A moment bootstrap for the Hubbard model with exchange on the Union Jack lattice at n = 1

Spin-½ electrons move on an infinite two-dimensional lattice with sites A and B in each cell. Each cell's bonds, with the far end's cell offset in brackets, are of two types:
  α (half-diagonals): A–B, B–A(1,0), B–A(0,1), B–A(1,1), with t = 1, J = 2
  β (sides): A–A(1,0), A–A(0,1), with t = 0.25, J = 0.12
Coordination numbers are 8 for A, and 4 for B.

  H = Σ_bonds [−t T_ij + J S_i·S_j] + Σ_sites U d_i,

with T_ij = Σ_σ (c†_iσ c_jσ + h.c.), n_i = n_i↑ + n_i↓, d_i = n_i↑ n_i↓ and S_i the spin at i. Here U = 2. There is n = 1 electron per site, and e is the ground-state energy per site. Which families of operators raise the lower bound on e most?

Bounds on e are rounded outwards (lower ones down, upper ones up). Gaps and percentages come from the rounded bounds.

For any operators O_a, the matrix ⟨O_a† O_b⟩ is positive semidefinite. The expectation values (moments) of a ground state averaged over the symmetries of H obey this. So the least energy of all symmetric moments that do, and that have the given density, is a lower bound, which a sum of squares certifies. Sites are named by position, so B10 is site B of cell (1,0). The equations of motion
  [c↑(A11), H] = −[c↑(B00) + c↑(B01) + c↑(B10) + c↑(B11)] − 0.25 [c↑(A01) + c↑(A10) + c↑(A12) + c↑(A21)] + 2 n↓(A11) c↑(A11) + ([S(B00) + S(B01) + S(B10) + S(B11)]·σ c(A11))↑ + 0.06([S(A01) + S(A10) + S(A12) + S(A21)]·σ c(A11))↑,
  [c↑(B00), H] = −[c↑(A00) + c↑(A01) + c↑(A10) + c↑(A11)] + 2 n↓(B00) c↑(B00) + ([S(A00) + S(A01) + S(A10) + S(A11)]·σ c(B00))↑
suggest which O to try, with σ the Pauli matrices.

Positive density matrices on single bonds, kept throughout, give e ≥ −5.9879. At that optimum the amplitudes g = ⟨c†_i↑ c_j↑⟩ around site A have Σg² = 8 × 0.4552² ≈ 1.658, above Pauli's limit ⟨n↑⟩(1 − ⟨n↑⟩) = 0.500 × 0.500 ≈ 0.250. Operators are taken from windows: those of radius 0 to 3, counted in bonds, around the sites A00 B00 A01 hold 3, 14, 34 and 62 sites. Taking as O every c_i and c†_i in the largest window gives −4.5925. That optimum has Σg² = 4 × 0.201² + 4 × 0.066² ≈ 0.179. The site is empty, spin up, spin down or doubly occupied with probabilities 0.0227, 0.47885, 0.47885 and 0.0196, for which Cauchy–Schwarz allows 0.47885(√0.0227 + √0.0196)² ≈ 0.040, so no state has these moments. Adding b_iσ = (2n_i,−σ − 1)c_iσ gives −3.8158. With windows of radius 0, 1, 2 and 3 this bound is −4.5694, −3.8312, −3.8172 and −3.8158.

Upper bounds come from trial states. Uncorrelated sites, filled at random so as to minimize just the on-site terms, have energy 0. A Hartree–Fock state (local spins up to 0.38, hardly any net spin) gives e ≤ −1.6983. Separate strips holding 7/9 of the bonds, in matrix-product states of bond dimension 120, give e ≤ −1.7801. A gap is the distance from a lower bound to −1.7801, relative to the energy 1.7801 gained over the uncorrelated sites.

Each round now tries every remaining family and keeps the best. One-site operators fill the window of radius 1, and the others that of radius 0, which has 3 bonds. Here a pair i, j is a bond; a triple i, j, k is any three connected sites; ñ_i = n_i − 1. Adjoints and all spin components are included. The 4-site ρ is the density matrix of the sites B00 A01 B01 A11. A ground state also has ⟨[H, O]⟩ = 0, which is tried for number-conserving O of low degree whose equation needs no new moments. Each entry is the rise of the rounded lower bound, in percent of the distance 2.0357 from −3.8158 to the upper bound, and 0 stands for anything under 0.05.
family | new moments at first | round 1 | round 2 | round 3 | round 4
{n_i, n_i², S_i, c†_i c_j} | 88 | 45.0 | 0 | 0 | 0
{c_i c_i, c_i c_j} | 28 | 1.5 | 0 | 0 | 0
ñ_i c_j | 215 | 0.3 | 0.1 | 0 | 0
S_i c_j | 216 | 61.9 | kept | kept | kept
c†_i c_j c_j | 218 | 0.2 | 0 | 0.1 | 0.1
S_i S_j | 2 | 36.1 | 0 | 0 | 0
ñ_i ñ_j | 2 | 0 | 0 | 0 | 0
c†_i c_j c_k | 364 | 18.4 | 0.1 | 0.1 | kept
ñ_i ñ_j c_k | 199 | 0 | 0 | 0 | 0
c_i c_j c_k | 3 | 10.2 | 0 | 0 | 0
4-site ρ | 283 | 50.1 | 0.2 | kept | kept
⟨[H, O]⟩ = 0 | 0 | no equations | 0 | 0 | 0
Most of what 4-site ρ offered in round 1 is also supplied by S_i c_j. Most of what {n_i, n_i², S_i, c†_i c_j} offered in round 1 is also supplied by S_i c_j.

In the ladder each row adds to those above it. The last columns are some uncertified means at one optimum. Sums and limits use their unrounded values.
added | moments | largest matrix | seconds for this solve alone | lower bound | gap | d_i on A | d_i on B | T_ij on α | S_i·S_j on α | T_ij on β | Σg² | its Cauchy–Schwarz limit
bonds only | 22 | 4 | <0.1 | −5.9879 | 236% | 0.147 | 0.147 | 1.821 | −0.530 | 1.821 | 1.658 | 0.207
c_i | 73 | 62 | 0.1 | −4.5925 | 158% | 0.020 | 0.023 | 0.805 | −0.718 | 0.264 | 0.179 | 0.040
b_i | 190 | 124 | 0.8 | −3.8158 | 114% | 0.053 | 0.054 | 0.576 | −0.669 | 0.090 | 0.085 | 0.096
S_i c_j | 406 | 130 | 1 | −2.5551 | 44% | 0.053 | 0.056 | 0.521 | −0.409 | 0.041 | 0.068 | 0.090
4-site ρ | 676 | 130 | 2 | −2.5516 | 43% | 0.052 | 0.056 | 0.516 | −0.410 | 0.047 | 0.067 | 0.088
c†_i c_j c_k | 1021 | 136 | 3 | −2.5493 | 43% | 0.052 | 0.055 | 0.514 | −0.410 | 0.039 | 0.067 | 0.088
c†_i c_j c_j | 1224 | 142 | 4 | −2.5473 | 43% | 0.051 | 0.055 | 0.512 | −0.411 | 0.037 | 0.066 | 0.088
all the others at once | 1719 | 151 | 5 | −2.3364 | 31% | 0.084 | 0.076 | 0.629 | −0.311 | 0.055 | 0.100 | 0.135
A spin with eight neighbours has Σ_j S_i·S_j ≥ −2.5. In the row 'b_i', site A holds a spin with probability 0.892, which allows −2.230, yet the sum is −5.118. The later rows respect this to 0.01 at that site.

From the bound −2.5473 after round 4, leaving out c_i costs 0.4444; S_i c_j costs 0.2299; b_i costs 0.1176; 4-site ρ costs 0.0044; c†_i c_j c_k costs 0.0022; c†_i c_j c_j costs 0.0020.

The gap 0.5563 of the best bound splits among the terms of H by the difference of their uncertified means:
term | coefficient per site | mean in the bound | in the best trial state | part of the gap
T_ij on α bonds | −2 | 0.62882 | 0.50519 | 0.2473
S_i·S_j on α bonds | 4 | −0.31091 | −0.23200 | 0.3156
T_ij on β bonds | −0.25 | 0.05524 | 0.01654 | 0.0097
Three smaller terms, not listed, make up −0.0164. These approximate parts add up to 0.5562.

Result: −2.3364 ≤ e ≤ −1.7801, a gap of 31%. The best mean-field energy found, −1.6983, is too high by 0.0818 to 0.6381.